Delsarte–Yudin bounds for 74 particles on the sphere S² with the long-range repulsion −r^(3/2)

N = 74 classical particles lie on the unit sphere in ℝ³, and r is the chord between two. The energy E sums −r^(3/2) over all 2701 pairs, and E₀ is its minimum.

Bounds are rounded outwards (lower ones down, upper ones up). Gaps come from the printed bounds, and shares of the gap are rounded so that they add up.

With t = x·y = 1 − r²/2, a pair has f(t) = −(2 − 2t)^(3/4). The zonal polynomials of S² are P₁ = t, P₂ = (3t² − 1)/2, P₃ = (5t³ − 3t)/2, P₄ = (35t⁴ − 30t² + 3)/8, P₅ = (63t⁵ − 70t³ + 15t)/8, P₆ = (231t⁶ − 315t⁴ + 105t² − 5)/16, P₇ = (429t⁷ − 693t⁵ + 315t³ − 35t)/16, … By the addition theorem, each structure factor S_k = 1 + (1/37) Σ_pairs P_k(t) is a sum of squares. For h = Σ c_k P_k,
E = 2738 c₀ − 37 h(1) + Σ_pairs (f − h) + 37 Σ_(k≥1) c_k S_k,
so E₀ ≥ 2738 c₀ − 37 h(1) if h ≤ f and c₁, c₂, … ≥ 0.

Where should h touch f? The uniform moments are ⟨t^j⟩ = 0, 1/3, 0, 1/5, 0, 1/7, 0, 1/9, 0, … If S₁ to S_m vanished, a particle's 73 partners would have Σ t^j = 74⟨t^j⟩ − 1 = −1, 71/3, −1, 69/5, −1, 67/7, −1, 65/9, −1, … up to j = m. Rule m, the Gauss or Radau quadrature for these sums, puts w partners at each root t of a polynomial. As f's derivatives are nonnegative, its Hermite interpolant there is an h ≤ f. Each has c_k ≥ 0, and proves E₀ ≥ 37 Σ w f. The last column is the rule's own 1 + Σ w P_(m+1)(t), which no real configuration can make negative. The table skips some m, and its entries are calculated from the unrounded t and w.
m | polynomial | t (w) | f(t) | lower bound | S_(m+1)
1 | 73t + 1 | −0.014 (73) | −1.699 | −4590 | −35
2 | (t + 1)(54t − 17) | −1 (18.24), 0.315 (54.76) | −2.828, −1.267 | −4475.1 | −39
3 | 105t² + 3t − 34 | −0.584 (36.46), 0.555 (36.54) | −2.374, −0.9164 | −4441.8 | −27
4 | (t + 1)(85t² − 31t − 17) | −1 (8.1), −0.301 (37.36), 0.665 (27.55) | −2.828, −2.048, −0.7400 | −4432.71 | −28
6 | (t + 1)(1085t³ − 405t² − 465t + 81) | −1 (4.55), −0.582 (23.92), 0.161 (28.26), 0.794 (16.27) | −2.828, −2.373, −1.474, −0.5134 | −4426.58 | −23
7 | 1015t⁴ + 70t³ − 840t² − 30t + 81 | −0.864 (12.63), −0.352 (23.69), 0.316 (23.72), 0.831 (12.95) | −2.683, −2.109, −1.265, −0.4437 | −4425.58 | −18
11 | 4389t⁶ + 693t⁵ − 5670t⁴ − 630t³ + 1785t² + 105t − 80 | −0.935 (6.14), −0.672 (12.94), −0.262 (16.8), 0.202 (16.86), 0.616 (13.18), 0.892 (7.07) | −2.759, −2.472, −2.002, −1.420, −0.8211, −0.3164 | −4424.6098 | −12
14 | degree 8 | −1 (1.05), −0.898 (6.25), …, 0.374 (12.71), 0.684 (9.98), 0.902 (5.98) | −2.828, −2.719, …, −1.183, −0.7084, −0.2939 | −4424.5483 | −1.9
15 | degree 8 | −0.975 (2.44), −0.858 (6.32), …, 0.380 (12.48), 0.686 (9.89), 0.902 (5.96) | −2.802, −2.676, …, −1.175, −0.7057, −0.2935 | −4424.5477 | 11
At m = 16, the rule has a root outside (−1, 1). Rule 15 has S₁₇ = 10, S₁₈ = −9.2, S₁₉ = 0.20, S₂₀ = 0.19, S₂₁ = −0.55.

For an explicit h of degree 6, round the nodes to −1, −0.6, −0.6, 0.2, 0.2, 0.8, 0.8 (doubled where h is tangent). Calculated unrounded and shown to 6 decimals, f's divided differences are
order 0: −2.828427, −2.392558, −2.392558, −1.422624, −1.422624, −0.502973, −0.502973
order 1: 1.089673, 1.121512, 1.212418, 1.33371, 1.53275, 1.88615
order 2: 0.079597, 0.113633, 0.151614, 0.331735, 0.589
order 3: 0.028363, 0.047476, 0.128657, 0.428776
order 4: 0.015928, 0.057986, 0.21437
order 5: 0.023366, 0.111703
order 6: 0.049076
h = −2.828427 + 1.089673(t + 1) + 0.079597(t + 1)(t + 0.6) + 0.028363(t + 1)(t + 0.6)² + 0.015928(t + 1)(t + 0.6)²(t − 0.2) + 0.023366(t + 1)(t + 0.6)²(t − 0.2)² + 0.049076(t + 1)(t + 0.6)²(t − 0.2)²(t − 0.8)
= −1.682161 + 1.264043t + 0.158628t² + 0.040137t³ + 0.022652t⁴ + 0.072442t⁵ + 0.049076t⁶
= −1.617744 + 1.319172 P₁ + 0.142065 P₂ + 0.048251 P₃ + 0.020474 P₄ + 0.009199 P₅ + 0.003399 P₆.
Here f − h = (t + 1)(t + 0.6)²(t − 0.2)²(t − 0.8)² f⁽⁷⁾(ξ)/5040 ≥ 0, h(1) = −0.07518 and E₀ ≥ −4426.7.

Rule 15 violates S₁₈ ≥ 0. Linear programs go further, with h ≤ f proved in interval arithmetic.
degree | k > 15 held at S_k ≈ 0 | nearest shells t (w) with w ≥ 0.01, uncertified | lower bound | next S_k ≤ −0.002 (k ≤ 40) | seconds
18 | 18 | 0.382 (12.37), 0.686 (9.86), 0.902 (5.95) | −4424.5476 | S₁₉ = −8.6 | 0.06
19 | 18, 19 | 0.388 (12.01), 0.687 (9.79), 0.903 (5.95) | −4424.5474 | S₂₀ = −7.3 | 0.06
20 | 18, 19, 20 | 0.411 (9.87), 0.689 (9.6), 0.903 (5.93) | −4424.5470 | S₂₁ = −4.3 | 0.06
21 | 17, 18, 19, 20, 21 | 0.454 (6), 0.692 (9.35), 0.903 (5.91) | −4424.5466 | S₂₂ = −4.8 | 0.07
40 | 17, 18, 19, 20, 21, 22, 23, 24, 25, 26, 29, 30, 31, 34, 35, 36, 37, 38, 39, 40 | 0.632 (5.11), 0.719 (5.54), 0.904 (5.81) | −4424.54505 | – | 0.2

The best of 583 numerical descents has, numerically, the point group C2, 37 kinds of site and the Delaunay coordinations 5 (×12), 6 (×62), with t from −1 to 0.921. Its verified energy gives −4424.54505 ≤ E₀ ≤ −4424.53631. Random positions average −4365.48, so the correlation energy (the amount that the upper bound saves) is 59.06. Relative to the correlation energy, the gap is 280% at degree 1, 86% at 2, 29% at 3, 14% at 4, 3.5% at 6, 1.8% at 7, 0.12% at 11, 0.020% at 14, 0.019% at 15, 0.019% at 18, 0.019% at 19, 0.018% at 20, 0.017% at 21 and 0.015% at 40.

Of the remaining gap of 0.00874, Σ (f − h) supplies 41.5% (all shares are uncertified, and from unrounded values). Here the trial's pairs are assigned to the relaxed optimum's nearest shell in t, for the first 7 of 18:
r | partners, relaxed | partners, trial | share of gap
0.439 | 5.81 | 5.95 | 38.1%
0.750 | 5.54 | 5 | 2.9%
0.857 | 5.11 | 5.89 | 0.4%
1.107 | 9.60 | 7.59 | 0.1%
1.205 | 0.91 | 3.49 | under 0.1%
1.242 | 3.33 | 3 | under 0.1%
1.401 | 6.52 | 4.73 | under 0.1%
The S_k supply 58.5%, with 31.5% from those that the next table leaves out. Forbidding P_k at degree 40 adds the last column to the relative gap. A 0 means zero within the solvers' tolerance.
k | c_k | relaxed S_k | trial S_k | share of gap | loss
1 | 1.32 | 0 | 0 | 0% | 3800%
2 | 0.146 | 0 | 4.2×10⁻⁷ | under 0.1% | 223%
12 | 0.000283 | 0 | 0.049 | 5.8% | 0.091%
13 | 0.000112 | 0 | 0.041 | 2.0% | 0.038%
14 | 2.93×10⁻⁵ | 0 | 0.54 | 6.7% | 0.0061%
15 | 0 | 1.8 | 4.2 | 0% | 0
16 | 0 | 12 | 6.1 | 0% | 0
17 | 1.19×10⁻⁵ | 0 | 1.1 | 5.7% | 0.00063%
18 | 2.47×10⁻⁵ | 0 | 0.65 | 6.8% | 0.0025%

No slack term can exceed the gap, so a ground state has every r ≥ 0.18 (by interval bounds on the last f − h; the trial's least is 0.398) and S₁ ≤ 0.00874/(37c₁) ≤ 0.00018, or |Σx| ≤ 0.12.